Bound states of a waveguide junction with three leads

· ↑ · A · · · ·
B C D E · F · ↑
· · · G H I J K
L M N O P · Q ·
· · R S · · · ·
· · ↓ · · · · ·

A to S are unit squares. Each arrow continues its row or column to infinity. With hard walls, bound the eigenvalues λₙ of −∇² below the continuum.

Bounds are rounded outwards (lower ones down, upper ones up). Gaps and binding energies come from the printed numbers.

The leads are 1 wide, so the continuum's edge is π² = 9.869604. Hersch's method gives each shared border its own number p, and adds p∫ψ² over that border to the energy on one side and −p∫ψ² on the other, which changes nothing in total. Each piece then separates into intervals with these Robin coefficients at their ends (∞ at walls), and λ₁ is at least the lowest piece's level. The table gives each interval's two coefficients and its ground state, with rounded constants and coordinates measured within the piece, and adds up the exact levels, each rounded down.

piece | x ends: ground state | y ends: ground state | level ≥
A | (∞, ∞): sin(πx) | (−2.6, ∞): sinh(2.57(1−y)) | 9.86 − 6.61 = 3.25
B | (∞, −2.6): sinh(2.57x) | (∞, ∞): sin(πy) | −6.61 + 9.86 = 3.25
C | (2.6, −1.7): sinh(1.67x + 0.76) | (∞, 2.63): sin(2.40y) | −2.81 + 5.76 = 2.95
D | (1.7, −2.6): cosh(2.61x + 0.78) | (∞, ∞): sin(πy) | −6.80 + 9.86 = 3.06
E | (2.6, ∞): sin(2.40(1−x)) | (−1.7, 2.6): sinh(1.67(1−y) + 0.76) | 5.74 − 2.81 = 2.93
F | (∞, ∞): sin(πx) | (−2.6, ∞): sinh(2.57(1−y)) | 9.86 − 6.61 = 3.25
G | (∞, 0.4): sin(1.79x) | (−0.8, 1.7): sinh(0.596(1−y) + 0.37) | 3.20 − 0.36 = 2.84
H | (−0.4, 1.7): sin(0.655(1−x) + 0.37) | (0, ∞): cos(πy/2) | 0.42 + 2.46 = 2.88
I | (−1.7, 1.7): exp(−1.7x) | (∞, 2.6): sin(2.40y) | −2.89 + 5.74 = 2.85
J | (−1.7, 1.8): sinh(1.70(1−x) + 1.8) | (2.6, ∞): sin(2.40(1−y)) | −2.88 + 5.74 = 2.86
K | (−1.8, ∞): sinh(1.68(1−x)) | (∞, 2.63): sin(2.40y) | −2.82 + 5.76 = 2.94
L | (∞, −2.6): sinh(2.57x) | (∞, ∞): sin(πy) | −6.61 + 9.86 = 3.25
M | (2.6, −2.6): exp(2.6x) | (∞, ∞): sin(πy) | −6.76 + 9.86 = 3.10
N | (2.6, −0.9): sinh(0.642x + 0.25) | (0.5, ∞): sin(1.84(1−y)) | −0.42 + 3.37 = 2.95
O | (0.9, 0.8): cos(1.22x − 0.64) | (0.8, 0.8): cos(1.19y − 0.59) | 1.48 + 1.40 = 2.88
P | (−0.8, ∞): sin(0.759(1−x)) | (∞, 0): sin(πy/2) | 0.57 + 2.46 = 3.03
Q | (∞, ∞): sin(πx) | (∞, −2.6): sinh(2.57y) | 9.86 − 6.61 = 3.25
R | (∞, 0): sin(πx/2) | (2.63, −0.5): sin(0.686y + 0.26) | 2.46 + 0.47 = 2.93
S | (0, ∞): cos(πx/2) | (∞, −0.8): sin(0.759y) | 2.46 + 0.57 = 3.03

The leads at C, K and R, with p = −2.63, have π² − 2.63² ≥ 2.95. So λ₁ ≥ 2.84.

Cutting off a lead 1.5 widths down with a Robin wall of coefficient κ leaves a tail that costs at least its threshold minus κ². So λₙ is at least the smaller of that and the cut region's n-th level, which finite elements bound by Lehmann–Goerisch. The same functions, with tails that decay at the rate κ, give upper bounds. Binding is the edge minus the upper bound.

n | κ | lower | upper | binding/edge | gap/binding
1 | 2.532 | 3.45281 | 3.45286 | 65.0% | 0.00078%
2 | 2.191 | 5.06700 | 5.06705 | 48.7% | 0.0010%
3 | 1.646 | 7.15945 | 7.15961 | 27.5% | 0.0059%
4 | 1.467 | 7.71531 | 7.71550 | 21.8% | 0.0088%
5 | 1.262 | 8.27468 | 8.27497 | 16.2% | 0.018%
6 | 1.119 | 8.61582 | 8.61624 | 12.7% | 0.034%
7 | 0.5502 | 9.56641 | 9.56676 | 3.07% | 0.12%
8 | 0.3173 | 9.76870 | 9.76882 | 1.02% | 0.12%

Neumann cuts at the arrows' tails leave level 9 at or above 10.83, so exactly eight levels lie below the edge. The maps give the trial probabilities in percent (uncertified), with the sign of ψ, or ± where both signs matter.

n = 1, with under 1% in the leads:
 ·  ·  · <1  ·  ·  ·  ·
<1 <1 <1  1  · <1  ·  ·
 ·  ·  · 12 10 <1 <1 <1
<1 <1 12 36 10  · <1  ·
 ·  ·  9 10  ·  ·  ·  ·

n = 2, with 1% in the leads:
  ·   ·   ·  <1   ·   ·   ·   ·
 <1  <1  <1  +1   ·  <1   ·   ·
  ·   ·   · +14 +19  +2  <1  <1
 <1  −1 −14  ±9 +10   ·  <1   ·
  ·   · −18 −11   ·   ·   ·   ·

n = 3, with 2% in the leads:
  ·   ·   ·  <1   ·   ·   ·   ·
 <1  <1  <1  −1   ·  +5   ·   ·
  ·   ·   ·  −1  +3 +32 +39  +9
 <1  <1  <1  −1  <1   ·  +6   ·
  ·   ·  +1  <1   ·   ·   ·   ·

n = 4, with 7% in the leads:
  ·   ·   ·  +4   ·   ·   ·   ·
 +3 +26 +18 +31   ·  <1   ·   ·
  ·   ·   ·  +5  ±1  <1  +1  <1
 <1  <1  <1  −1  −2   ·  <1   ·
  ·   ·  +1  <1   ·   ·   ·   ·

n = 5, with 13% in the leads:
  ·   ·   ·  −3   ·   ·   ·   ·
 +6 +36  ±5 −24   ·  <1   ·   ·
  ·   ·   ·  −7  ±1  <1  <1  <1
 <1  <1  <1  +2  +2   ·  <1   ·
  ·   ·  −1  <1   ·   ·   ·   ·

n = 6, with 8% in the leads:
  ·   ·   ·  <1   ·   ·   ·   ·
 <1  <1  <1  <1   ·  +4   ·   ·
  ·   ·   ·  ±1 +14 +18 −14 −16
 <1  <1  ±1 −11  ±1   ·  −3   ·
  ·   ·  +8  ±1   ·   ·   ·   ·

n = 7, with 30% in the leads:
  ·   ·   ·  <1   ·   ·   ·   ·
 <1  <1  −1  −1   ·  −3   ·   ·
  ·   ·   ·  ±2  +5  −9  ±2  +8
 <1  −1  −5 −10  +2   ·  <1   ·
  ·   · +19  ±2   ·   ·   ·   ·

n = 8, with 8% in the leads (rounding makes the sum 101%):
  ·   ·   ·  <1   ·   ·   ·   ·
 <1  <1  −1  −2   ·  −1   ·   ·
  ·   ·   ·  +2  +2  −2  <1  +2
 +3 +22 +32  −7  ±1   ·  <1   ·
  ·   ·  ±4 −12   ·   ·   ·   ·